The minimal polynomial of five Pauli strings on two qubits

Each site has a spin ½ with Pauli matrices X, Y, Z, and a string is a product of these. Without writing a matrix, find the lowest eigenvalue E₀ of
  (a) H = Z₁ + 3Z₂ − 3X₁X₂ + 3Z₁Z₂ + Y₁Z₂
  (b) H = Z₁ − 2Z₂ + 2X₁X₂ − 2Z₁Z₂ + 2Y₁Z₂
  (c) H = 2Z₁ − Z₂ + 3X₁X₂ − 2Z₁Z₂ + 3Y₁Z₂

Bounds are rounded outwards (lower ones down, upper ones up). Percentages come from the rounded numbers as printed, and are rounded up.

(a) In H², only commuting pairs leave cross terms:
  2(Z₁)(3Z₂) = 6Z₁Z₂
  2(Z₁)(3Z₁Z₂) = 6Z₂
  2(3Z₂)(3Z₁Z₂) = 18Z₁
  2(3Z₂)(Y₁Z₂) = 6Y₁
  2(−3X₁X₂)(3Z₁Z₂) = 18Y₁Y₂
  2(−3X₁X₂)(Y₁Z₂) = −6Z₁Y₂
Multiplying on,
  H² = 29 + 6Z₁Z₂ + 6Z₂ + 18Z₁ + 6Y₁ + 18Y₁Y₂ − 6Z₁Y₂
  H³ = 54 + 65Z₁ + 153Z₂ − 147X₁X₂ + 201Z₁Z₂ + 65Y₁Z₂ + 18Y₁Y₂ + 6Y₁ − 6Y₂
  H⁴ = 1633 + 564Z₁Z₂ + 564Z₂ + 1116Z₁ + 348Y₁ + 1044Y₁Y₂ − 348Z₁Y₂ − 216X₁X₂ + 72Y₁Z₂

Try H⁴ = a + bH + cH² + dH³. Four of the coefficients require
  Z₁Y₂: −6c = −348
  Y₂: −6d = 0
  X₁X₂: −3b − 147d = −216
  constant: a + 29c + 54d = 1633
The only solution is a = −49, b = 72, c = 58, d = 0, and it fits every string. No lower degree works, so the eigenvalues are exactly the roots of x⁴ − 58x² − 72x + 49. At x = −6.81 − u, it is u⁴ + 27.24u³ + 220.2566u² + 545.32…u + 0.248…, which has no zero for u ≥ 0, and at x = −6.8 it has the other sign, −5.1824. So the lowest root lies between −6.81 and −6.8.

For comparison, start from the state with Z₁ = 1, Z₂ = −1. With c = cos θ and s = sin θ, U = exp(iθG/2) has U†PU = cP + i·sPG if P anticommutes with G. Apply U in turn for
  G = X₁Y₂, c₁ = 3/5, s₁ = 4/5
  G = X₁, c₂ = 12/13, s₂ = 5/13
Only products of the fixed strings have nonzero means in the starting state, so ⟨Z₁⟩ = c₁c₂ = 36/65, ⟨Z₂⟩ = −c₁ = −3/5, ⟨X₁X₂⟩ = s₁ = 4/5, ⟨Z₁Z₂⟩ = −c₂ = −12/13, ⟨Y₁Z₂⟩ = −s₂ = −5/13. This gives ⟨H⟩ = 36/65 + 3·(−3/5) − 3·(4/5) + 3·(−12/13) − 5/13 = −34/5 = −6.8. So −6.81 ≤ E₀ ≤ −6.8, and that state misses at most 0.15% of E₀.

(b) The cross terms are
  2(Z₁)(−2Z₂) = −4Z₁Z₂
  2(Z₁)(−2Z₁Z₂) = −4Z₂
  2(−2Z₂)(−2Z₁Z₂) = 8Z₁
  2(−2Z₂)(2Y₁Z₂) = −8Y₁
  2(2X₁X₂)(−2Z₁Z₂) = 8Y₁Y₂
  2(2X₁X₂)(2Y₁Z₂) = 8Z₁Y₂
Multiplying on,
  H² = 17 − 4Z₁Z₂ − 4Z₂ + 8Z₁ − 8Y₁ + 8Y₁Y₂ + 8Z₁Y₂
  H³ = 24 + 33Z₁ − 70Z₂ + 66X₁X₂ − 70Z₁Z₂ + 66Y₁Z₂ + 8Y₁Y₂ − 8Y₁ + 8Y₂
  H⁴ = 577 − 200Z₁Z₂ − 200Z₂ + 304Z₁ − 272Y₁ + 272Y₁Y₂ + 272Z₁Y₂ + 64X₁X₂ + 64Y₁Z₂

Try H⁴ = a + bH + cH² + dH³. Four of the coefficients require
  Z₁Y₂: 8c = 272
  Y₂: 8d = 0
  X₁X₂: 2b + 66d = 64
  constant: a + 17c + 24d = 577
The only solution is a = −1, b = 32, c = 34, d = 0, which fits every string and gives x⁴ − 34x² − 32x + 1 = (x + 1)(x³ − x² − 33x + 1). At x = −5.29 − u, x³ − x² − 33x + 1 is −(u³ + 16.87u² + 61.5323u + 0.449…), and at x = −5.28 it is about 0.16. The factor x + 1 vanishes at −1. So the lowest root lies between −5.29 and −5.28.

For comparison, take the state (unnormalized, with Z = 1 on ↑):
  5|↑↑⟩ + i|↑↓⟩ − 3i|↓↑⟩ − 3|↓↓⟩ on sites 1 and 2, with ⟨Z₁⟩ = 2/11, ⟨Z₂⟩ = ⟨Z₁Z₂⟩ = 6/11, ⟨X₁X₂⟩ = ⟨Y₁Z₂⟩ = −9/11
This gives ⟨H⟩ = 2/11 − 2·(6/11) + 2·(−9/11) − 2·(6/11) + 2·(−9/11) = −58/11 ≤ −5.2727. So −5.29 ≤ E₀ ≤ −5.28, and that state misses at most 0.33% of E₀.

(c) The cross terms are
  2(2Z₁)(−Z₂) = −4Z₁Z₂
  2(2Z₁)(−2Z₁Z₂) = −8Z₂
  2(−Z₂)(−2Z₁Z₂) = 4Z₁
  2(−Z₂)(3Y₁Z₂) = −6Y₁
  2(3X₁X₂)(−2Z₁Z₂) = 12Y₁Y₂
  2(3X₁X₂)(3Y₁Z₂) = 18Z₁Y₂
Multiplying on,
  H² = 27 − 4Z₁Z₂ − 8Z₂ + 4Z₁ − 6Y₁ + 12Y₁Y₂ + 18Z₁Y₂
  H³ = 24 + 74Z₁ − 61Z₂ + 159X₁X₂ − 110Z₁Z₂ + 141Y₁Z₂ + 12Y₁Y₂ − 24Y₁ + 36Y₂
  H⁴ = 1329 − 280Z₁Z₂ − 464Z₂ + 280Z₁ − 324Y₁ + 648Y₁Y₂ + 972Z₁Y₂ + 96X₁X₂ + 96Y₁Z₂

Try H⁴ = a + bH + cH² + dH³. Four of the coefficients require
  Z₁Y₂: 18c = 972
  Y₂: 36d = 0
  X₁X₂: 3b + 159d = 96
  constant: a + 27c + 24d = 1329
The only solution is a = −129, b = 32, c = 54, d = 0, which fits every string and gives x⁴ − 54x² − 32x + 129. At x = −6.83 − u, it is u⁴ + 27.32u³ + 225.8934u² + 568.80…u + 4.63…, and at x = −6.82 it is about −1.03. So the lowest root lies between −6.83 and −6.82.

For comparison, take the state:
  4|↑↑⟩ + 2i|↑↓⟩ − 3i|↓↑⟩ − 5|↓↓⟩ on sites 1 and 2, with ⟨Z₁⟩ = −7/27, ⟨Z₂⟩ = −2/27, ⟨X₁X₂⟩ = −26/27, ⟨Y₁Z₂⟩ = −22/27, ⟨Z₁Z₂⟩ = 14/27
This gives ⟨H⟩ = 2·(−7/27) + 2/27 + 3·(−26/27) − 2·(14/27) + 3·(−22/27) = −184/27 ≤ −6.8148. So −6.83 ≤ E₀ ≤ −6.82, and that state misses at most 0.23% of E₀.